Temple and Schur bounds for Mn₄ as a three-armed star

Sites 1, 2, 4 are Mn²⁺ (s = 5/2); site 3 is Mn³⁺ (s = 2). H = Σ J Sᵢ·Sⱼ over 3 bonds (model values, cm⁻¹):
J = 10 on 1–3
J = 6 on 1–2, 1–4
Bound E(S), the lowest energy of total spin S, and find the ground state's spin.

Bounds are rounded outwards (lower ones down, upper ones up), and the squared elements w and the terms of Schur's sum are rounded up. Errors and differences come from the printed numbers.

With S(…) summing spins, H is H₀ = 6 S₁·S(2,3,4) plus V = 4 S₁·S₃. If S(2,4) and S(2,3,4) have spins a and b, H₀ has Kambe's levels ε = −3 b(b+1) + 3 S(S+1) − 26.25. Also 4 S₁·S₃ ≥ −4×2×(5/2 + 1) = −28.

By Weyl, a sector's nth level is at least its nth ε − 28; ρ is this bound for n = 2. Its first Kambe state has ⟨H⟩ = η ≥ E, where each bond of V adds J × projection factors × the dot product of the groups it joins. V's squared elements w to other states follow from 6j symbols, and only nonzero ones are listed. Temple gives E ≥ η − Σw/(ρ − η) if η < ρ. The Schur complement gives E ≥ L if L < ρ and Σ w/(ε − 28 − L) ≤ η − L.

S = 9/2, 20 multiplets: (a, b) = (5, 7) at ε = −120, (4, 6) at −78, (5, 6) at −78, (3, 5) at −42, …
  η = −120 + 4×(2/7)×(−20) = −1000/7, between −142.8572 and −142.8571, and ρ = −106.
  To (5, 6) at −78: w = 4²×3375/1274 < 42.39
  Temple: E ≥ −142.8572 − 42.39/36.8571 ≥ −144.008.
  Schur: L = −143.974 works, as 42.39/37.974 ≤ 1.1163 ≤ 1.1168.

S = 7/2, 22 multiplets: (a, b) = (4, 6) at ε = −105, (5, 6) at −105, (3, 5) at −69, (4, 5) at −69, …
  η = −105 + 4×(1/3)×(−35/2) = −385/3, between −128.3334 and −128.3333. The lowest ε is degenerate, so Weyl's E ≥ −133 stands.

Diagonalization certifies −143.65449 ≤ E(9/2) ≤ −143.65448. Errors from that upper end, relative to η − E ≈ −142.8571 + 143.65448 = 0.79738, with Schur and Ritz keeping the lowest Kambe states exactly:
  Weyl: ≥ −148 (545%)
  Temple: ≥ −144.008 (44%)
  1 state: ≥ −143.974 (40%), ≤ −142.8571 (100%)
  3 states: ≥ −143.6610 (0.82%), ≤ −143.634 (2.6%)
  6 states: ≥ −143.65458 (0.013%), ≤ −143.65417 (0.039%)
Second-order perturbation theory, −142.8571 − 42.39/42 ≈ −143.866, is too low by 27% of η − E.

For other spins Weyl gives E(5/2) ≥ −118 from (3, 5), E(11/2) ≥ −115 from (5, 7), E(3/2) ≥ −103 from (2, 4), and no less for the rest. So S = 9/2 is lowest, by between −133 + 143.65448 = 10.65448 and −128.3333 + 143.65449 = 15.32119 cm⁻¹.